Quantum bond vibrations in a C₃₀H₁₈ skeleton with seven six-membered rings

In a Su–Schrieffer–Heeger model without Coulomb terms, 30 π electrons in all, each of spin ½, move on 30 carbon atoms, bonded along 1–2–3–4–5–6–1, 4–10–11–12–13–14–9–10, 5–7–8–9, 12–18–17–16–15–13, 15–22–21–20–19–16, 19–26–25–24–23–20, 24–30–29–28–27–25. The one-electron matrix h has −t on each of the 36 bonds, and each t is the coordinate of its own untruncated oscillator, with the potential (t − 1)²/κ and the quantum ω. In units of an unstrained bond's hopping, κ = 0.4 and ω = 0.1. Enclose the ground energy E, counted from the free oscillators' zero-point energy.

Bounds are rounded outwards (lower ones down, upper ones up), and both terms of a bond's energy are rounded so as to lower it. The tables' gaps come from the printed numbers.

At t = 1, det(x + h) = x³⁰ − 36x²⁸ + 576x²⁶ − 5423x²⁴ + 33536x²² − 144007x²⁰ + 442594x¹⁸ − 988678x¹⁶ + 1612776x¹⁴ − 1912457x¹² + 1625405x¹⁰ − 964702x⁸ + 382975x⁶ − 94606x⁴ + 12721x² − 676. The occupied Hückel levels are −2.557, −2.421, −2.221, −1.949, −1.705, −1.519, −1.489, −1.326, −1.272, −1.138, −1.046, −0.835, −0.719, −0.572, −0.365, which before rounding give −42.267. A Lewis structure that doubles 1–6, 2–3, 4–5, 7–8, 9–14, 10–11, 12–18, 13–15, 16–17, 19–26, 20–23, 21–22, 24–30, 25–27, 28–29, at t = 1.4, gives E ≤ −15·2.4 = −36.

At any geometry the electrons' energy is at least −tr|X|, with X = h − μ, and tr|X| ≤ tr(A + XA⁻¹X)/2 for every matrix A > 0. That is quadratic in the t's, so H lies above a set of softened harmonic oscillators. For μ = 0 and a diagonal A, each atom adds −A/2. A bond gains −ct², with c the mean of 1/A on its two atoms, and its ground energy is −c/(1 − κc) + (ω/2)(√(1 − κc) − 1).
A = 2, as in McClelland's bound, gives E ≥ −30·1 − 36(0.625 + 0.0053) = −52.6908. Better, take A = 1.8 on the 18 atoms with two bonds and 2.2 on the twelve atoms with three bonds:
nine bonds of type 2–2: c = 5/9, 1 − κc = 7/9, energy −0.7143 − 0.006
18 bonds of type 2–3: c = 50/99, 1 − κc = 79/99, energy −0.633 − 0.0054
nine bonds of type 3–3: c = 5/11, 1 − κc = 9/11, energy −0.5556 − 0.0048
So E ≥ −(18·1.8 + 12·2.2)/2 − 9·0.7203 − 18·0.6384 − 9·0.5604 = −52.4175.

From above, relaxing the bonds to t = 1 + κp, with p the bond order, moves the levels to −3.13, −2.97, −2.73, −2.41, −2.12, −1.89, −1.86, −1.65, −1.58, −1.41, −1.28, −1.07, −0.91, −0.75, −0.50, at an elastic cost of 5.106. From the unrounded levels, that determinant gives E ≤ −47.358, and mixing in states with one phonon and one electron–hole pair gives E ≤ −47.432 (70 ms). The unrounded levels' HOMO–LUMO gap goes from 0.730 to 0.995. The tables give upper minus lower bound relative to the upper bound's gain over Hückel, here 5.165. The choice A = |X|, with μ at the Fermi level, makes the inequality exact at one geometry. At the relaxed one its diagonal is 1.68, 1.67, 1.64, 1.93, 1.96, 1.63, 1.62, 1.62, 1.96, 1.93, 1.56, 1.96, 1.94, 1.56, 1.91, 1.91, 1.63, 1.61, 1.94, 1.97, 1.61, 1.63, 1.53, 1.97, 1.97, 1.55, 1.62, 1.67, 1.67, 1.61. The first two rows are worked above, and each later bound is a separate certificate with a full matrix A.
A | E ≥ | gap
a number | −52.6908 | 102%
by number of bonds | −52.4175 | 97%
|X| with every t ≈ 1.23 | −47.697 | 5.1%
|X| at the relaxed geometry | −47.644 | 4.1%
optimized (20 ms) | −47.641 | 4.0%

At the relaxed geometry the comparison potential touches the true one and is convex, so for classical nuclei that geometry is the global minimum (to 10⁻⁶ in energy). The optimized A leaves frequencies of 0.78 to 0.90 times ω. Against the determinant it loses 0.283, 0.82% of that in the potential's minimum and 99.18% in zero-point energy, while the phonon admixture gains 0.074. Uncertified:
bonds | Hückel p | relaxed t | mean t in the lower bound
1–2 | 0.63 | 1.25 | 1.25
1–6, 2–3 | 0.70 | 1.28 | 1.28
3–4, 11–12, 23–24 | 0.60 | 1.24 | 1.24
4–5 | 0.55 | 1.22 | 1.22
4–10 | 0.45 | 1.17 | 1.17
5–6 | 0.58 | 1.23 | 1.23
5–7, 8–9 | 0.50 | 1.19 | 1.19
7–8 | 0.78 | 1.32 | 1.32
9–10 | 0.51 | 1.21 | 1.20
9–14 | 0.61 | 1.25 | 1.25
10–11, 19–26 | 0.64 | 1.26 | 1.26
12–13 | 0.51 | 1.20 | 1.20
12–18 | 0.52 | 1.20 | 1.20
13–14, 20–23 | 0.62 | 1.25 | 1.25
13–15 | 0.47 | 1.18 | 1.18
15–16 | 0.58 | 1.24 | 1.24
15–22 | 0.53 | 1.20 | 1.20
16–17, 24–30, 25–27 | 0.54 | 1.21 | 1.21
16–19 | 0.46 | 1.18 | 1.18
17–18 | 0.75 | 1.31 | 1.31
19–20, 24–25 | 0.49 | 1.20 | 1.20
20–21 | 0.51 | 1.19 | 1.20
21–22 | 0.76 | 1.31 | 1.31
25–26 | 0.59 | 1.24 | 1.24
27–28, 29–30 | 0.73 | 1.30 | 1.30
28–29 | 0.59 | 1.23 | 1.23

one change | range of relaxed t | E ≥, relaxed A | E ≥, optimized A | E ≤ | gap
ω = 0.03 | as above | −47.445 | −47.444 | −47.381 | 1.2%
ω = 0.3 | as above | −48.212 | −48.192 | −47.557 | 12%
ω = 0.5 | as above | −48.781 | −48.728 | −47.661 | 20%
ω = 1 | as above | −50.203 | −50.013 | −47.866 | 38%
κ = 0.1 | 1.04 to 1.08 | −43.617 | −43.616 | −43.558 | 4.5%
κ = 0.2 | 1.09 to 1.16 | −44.962 | −44.961 | −44.850 | 4.3%
κ = 0.3 | 1.13 to 1.24 | −46.304 | −46.303 | −46.141 | 4.2%
κ = 1.2 | 1.46 to 2.02 | −58.313 | −58.303 | −57.788 | 3.3%
κ = 1.5 | 1.55 to 2.30 | −62.313 | −62.300 | −61.693 | 3.1%